Weighted clusters for the spin-1/2 Heisenberg model in a field on a 1/6-depleted square lattice, J = (0.6, 0.2, 1, 0.5), h = 0.4

Spins 1/2 sit on an infinite square lattice with 1/6 of its sites removed. Its 2D cell has ten sites (A1, A2, B1, B2, C1 to C4, D1, D2), and C4(1,0) is C4 shifted by (1,0) cells. Each cell's 16 bonds form four symmetry classes:
class 1, J₁ = 0.6: A1–C3, A1–C4(1,0), A2–C1, A2–C2(−1,0) (making three-site paths)
class 2, J₂ = 0.2: B1–D1, B1–D2(1,−1), B2–D1(0,1), B2–D2 (making chains)
class 3, J₃ = 1: B1–C1, B1–C2, B2–C3, B2–C4 (making three-site paths)
class 4, J₄ = 0.5: A1–C1, A1–C2, A2–C3, A2–C4 (making three-site paths)
H = Σ J Sᵢ·Sⱼ − h Σ Sᶻᵢ counts each bond once, with h = 0.4 and ħ = 1. Bound the ground-state energy per site, e.

Bounds are rounded outwards (lower ones down, upper ones up), and the levels in the term-by-term sum down. Unless stated otherwise, gaps and percentages come from the printed numbers.

Let c₁, c₂, c₃, c₄ be the means of ⟨S·S⟩ over each class and m(A), m(B), m(C), m(D) those of ⟨Sᶻ⟩ over each letter's sites. Then e = 0.24 c₁ + 0.08 c₂ + 0.4 c₃ + 0.2 c₄ − 0.08 m(A) − 0.08 m(B) − 0.16 m(C) − 0.08 m(D). Let each bond take the field (2/11)|J| from an A site, (1/6)|J| from a B site, (4/21)|J| from a C site and |J| from a D site. One bond splits by its total Sᶻ, with levels −0.15 ± √(0.3² + (1/385)²), 59/1540, 403/1540 in class 1; −0.05 ± √(0.1² + (1/12)²), −1/15, 1/6 in class 2; −0.25 ± √(0.5² + (1/84)²), 1/14, 3/7 in class 3; −0.125 ± √(0.25² + (1/462)²), 59/1848, 403/1848 in class 4. Term by term, e ≥ −(2/5) × 0.4501 − (2/5) × 0.1802 − (2/5) × 0.7502 − (2/5) × 0.3751 > −0.7023.

Any state bounds e from above. These repeat a unit along the given cell vectors, perhaps with commuting or disjoint gates on top, so that interval arithmetic can evaluate them on the infinite lattice.
optimized unit | repeated by | e ≤
ten unentangled spins | (1,0) (0,1) | −0.2726
ten spins with 16 commuting gates exp(−iθSᶻSᶻ), one a bond, in local axes | (1,0) (0,1) | −0.3611
two 10-site clusters | (2,0) (0,1) | −0.3689
two 10-site clusters joined by three 4-site and two 3-site gates | (1,1) (1,−1) | −0.3783

For Anderson's cluster bound, spread one cell's total couplings, 2.4 for c₁, 0.8 for c₂, 4 for c₃, 2 for c₄, −0.8 for m(A), −0.8 for m(B), −1.6 for m(C) and −0.8 for m(D), over the matching terms in a cluster, to make an operator W. Averaged over its symmetry copies, ⟨W⟩ = 10e in the ground state, so e ≥ λ/10 for its lowest eigenvalue λ. The weights can be tuned, and other terms added with weights that cancel over equivalent places, since neither changes that average. These are five of 38 clusters tried with tuned weights, each the best trade-off of bound and simplicity in its size range, except IV, picked as a weaker contrast:
I, a class-3 bond with four of its five neighbours and one further site: B1, C1, A1, C2, D1, A2, A2(1,0)
II, a class-4 bond with its five neighbours and two further sites: A1, C1, A2, C3, B1, C2, C4(1,0), A2(1,0), D1
III, A1 with its four neighbours and seven further sites: A1, C1, C2, B1, C3, C4(1,0), A2, A2(1,0), B2, B2(1,0), D1, D2(1,−1)
IV, an octagon with four of its ten neighbours: A1, C3, B2, D1(0,1), B1(0,1), D2(1,0), B2(1,0), C4(1,0), A2, A2(1,0), C4, C3(1,0)
V, A1 with its four neighbours and nine further sites: A1, C1, C2, B1, C3, C4(1,0), A2, A2(1,0), B2, B2(1,0), C4, C3(1,0), D1, D2(1,−1)

The table has certified lower bounds on e, with the number of free weights in brackets. The gap is from a row's best bound to the best trial state's energy, relative to that energy's magnitude, 0.3783.
cluster | sites | bonds by class | equal weights | tuned weights | added pair terms | added three-site terms | gap | seconds
I | 7 | 2+1+2+2 | −0.4031 | −0.4014 (6) | −0.4014 (18) | −0.4014 (54) | 6.1% | 0.3
II | 9 | 4+1+2+4 | −0.4176 | −0.3968 (12) | −0.3965 (40) | −0.3955 (154) | 4.5% | 3
III | 12 | 4+2+4+4 | −0.4106 | −0.3916 (6) | −0.3899 (18) | −0.3886 (58) | 2.7% | 4
IV | 12 | 2+4+4+4 | −0.4196 | −0.4029 (6) | −0.4026 (12) | −0.4023 (19) | 6.3% | 2
V | 14 | 4+2+6+6 | −0.4056 | −0.3894 (9) | −0.3883 (33) | not run | 2.6% | 17
On V, tuned weights close 59% of the gap from −0.4056 and added pair terms 4.0%. The 9 sites of II beat the 12 of IV by 0.0068.

Number the sites of III from 1 to 12. Each row's terms share its weight evenly.
for | terms | equal weight | mean in a ground state of that W | tuned weight
c₁ | 1–5, 1–6 | 1.2 | −0.243 | 1
c₁ | 2–7, 3–8 | 1.2 | −0.281 | 1.4
c₂ | 4–11, 4–12 | 0.8 | −0.097 | 0.8
c₃ | 2–4, 3–4 | 2 | −0.467 | 3.47
c₃ | 5–9, 6–10 | 2 | −0.611 | 0.53
c₄ | 1–2, 1–3 | 1 | −0.323 | 1.64
c₄ | 5–7, 6–8 | 1 | −0.267 | 0.36
m(A) | 1 | −4/15 | 0.172 | −0.47
m(A) | 7, 8 | −8/15 | 0.309 | −0.33
m(B) | 4 | −4/15 | −0.029 | −0.72
m(B) | 9, 10 | −8/15 | 0.175 | −0.08
m(C) | 2, 3 | −0.8 | 0.034 | −1.24
m(C) | 5, 6 | −0.8 | −0.075 | −0.36
m(D) | 11, 12 | −0.8 | 0.487 | −0.8
Equal weights let c₃ be −0.611 on 5–9 but −0.467 on the equivalent 2–4. Tuning gives these two terms the weights 0.27 and 1.7, and both means become −0.464 in a mixture of the tuned W's lowest states. For total Sᶻ = −1, 0, 1, 2, 3, W's lowest levels are −3.4485, −3.8868, −3.9151, −3.9146, −3.7140, and no other sector goes below the least of them. With these rounded weights, interval Cholesky factorization proves W ≥ −3.9152, so e ≥ −0.3916.

That optimum still tells apart operators that the lattice makes equivalent. Added terms equalize the sets (a), (b) and (c) in turn, each the best of up to four tried, using three of the twelve further free weights.
set | added terms | mean just before its turn | weight
(a) | SˣSˣ + SʸSʸ on 1–4 | 0.154 | −0.51
(a) | SˣSˣ + SʸSʸ on 7–9, 8–10 | 0.225 | 0.51
(b) | Sᶻ₁Sᶻ₄ | 0.057 | −0.23
(b) | Sᶻ₇Sᶻ₉, Sᶻ₈Sᶻ₁₀ | 0.070 | 0.23
(c) | SˣSˣ + SʸSʸ on 2–9, 3–10 | −0.091 | 0.22
(c) | SˣSˣ + SʸSʸ on 4–5, 4–6 | −0.104 | −0.22
The 14 earlier weights are now 1.19, 1.21, 0.8, 3.37, 0.63, 1.51, 0.49, −0.51, −0.29, −0.69, −0.11, −1.15, −0.45, −0.8. With this rounding, W ≥ −3.9010, so e ≥ −0.3901, a gain of 0.0015. With unrounded weights, the three steps bring 71.8%, 18.5% and 9.7% of the gain. The table's −0.3899 comes from a separate certificate, with all 18 free weights tuned to seven decimals.

The best lower bound is the table's entry for V with added pair terms, whose certificate isn't printed. So −0.3883 ≤ e ≤ −0.3783, which is 0.1057 to 0.1157 below the unentangled state's −0.2726. Diagonalizing 10 sites with periods (1,0) (0,1) gives an uncertified −0.3986, which the lower bound rules out for the infinite lattice.
uncertified mean | optimum of cluster V | best trial state | difference × coefficient in e
c₁ | −0.3302 | −0.2842 | 0.0110
c₂ | −0.1578 | −0.1706 | −0.0010
c₃ | −0.4617 | −0.4591 | 0.0010
c₄ | −0.3328 | −0.3410 | −0.0016
m(A) | −0.1068 | −0.2295 | 0.0098
m(B) | −0.1262 | −0.2125 | 0.0069
m(C) | 0.1600 | 0.2571 | −0.0155
m(D) | 0.4767 | 0.4862 | −0.0008
The last column adds up to 0.0098, which differs from cluster V's gap of 0.0100 owing to rounding.

Retuning cluster III, without added terms, at other values of h gives these bounds, beside some of its uncertified means:
h | e ≥ | m(A) | m(B) | m(C) | m(D)
0 | −0.3551 | 0.00 | 0.00 | 0.00 | 0.00
0.2 | −0.3690 | −0.13 | −0.14 | 0.16 | 0.45
0.6 | −0.4196 | 0.08 | −0.02 | 0.12 | 0.49
0.8 | −0.4541 | 0.15 | 0.01 | 0.14 | 0.49
1.2 | −0.5369 | 0.26 | 0.05 | 0.21 | 0.49
Used as a trial state at another h, the original ground state has energy e + (−0.2 m(A) − 0.2 m(B) − 0.4 m(C) − 0.2 m(D))(h − 0.4), which can't be below that row's bound. Since e ≤ −0.3783, h = 0.8 gives 0.2 m(A) + 0.2 m(B) + 0.4 m(C) + 0.2 m(D) ≤ (−0.4541 + 0.3783)/(−0.4) ≤ 0.190 and h = 0 gives 0.2 m(A) + 0.2 m(B) + 0.4 m(C) + 0.2 m(D) ≥ (−0.3551 + 0.3783)/0.4 ≥ 0.058.